Testing the harmonic approximation for a quadratic-plus-cubic potential on the line

A particle on the line has H = −d²/dx² + V with V = |x|³ + 2x² (ħ²/2m = 1). E₀ is its lowest energy. Let C be the estimate of E₀ from the harmonic approximation at the minimum of V. Prove or refute the claim E₀ ≥ C.

Bounds are rounded outwards (lower ones down, upper ones up), and in the proof C is rounded towards E₀. Gaps and percentages come from the rounded numbers as printed.

The ground state has no node, so work among even states. By symmetry all formulas are written for x > 0.

V is least at x = 0, where V ≈ 2x², a 1-dimensional oscillator. So C = √2 < 1.4143.

For real W(x), integrating ‖ψ′ + Wψ‖² by parts gives H = A†A + U, with A = d/dx + W and U = V + W′ − W² (W(0) = 0 leaves no boundary term). As A†A ≥ 0, E₀ ≥ inf U, and a number lies under U if the difference can be written with no negative term. With W = ax, U = x³ + (2 − a²)x² + a, and inf U is largest near a = 1.68. For W = 5x/3,
  W′ = 5/3 and W² = 25x²/9
  U = x³ − 7x²/9 + 5/3
  U − 19/12 = x³ − 7x²/9 + 1/12 = x(x − 1/2)² + (2/9)(x − 9/16)² + 5/384 ≥ 0
so E₀ ≥ 19/12 > 1.5833. That exceeds C, so the claim is true here.

Upper bound. The mean energy of any trial state is at least E₀. The state ψ = e^(−a²x²/2) has ⟨xⁿ⁺²⟩/⟨xⁿ⟩ = (n + 1)/(2a²) and ⟨x⟩ = 1/(√π·a), and kinetic energy a²/2. So ⟨H⟩ = a²/2 + 1/(√π·a³) + 1/a², which has a minimum near a = 1.34, and a = 4/3 gives E₀ ≤ 8/9 + 27/(64√π) + 9/16 < 1.6895.

So 1.5833 ≤ E₀ ≤ 1.6895, a gap of 6.3% of the zero-point energy. Numerically (uncertified) E₀ ≈ 1.68783. On the same scale the lower bound misses it by 6.2%, and the upper by 0.099%. C ≈ 1.41421 lies below the numerical E₀ by 16% of that scale.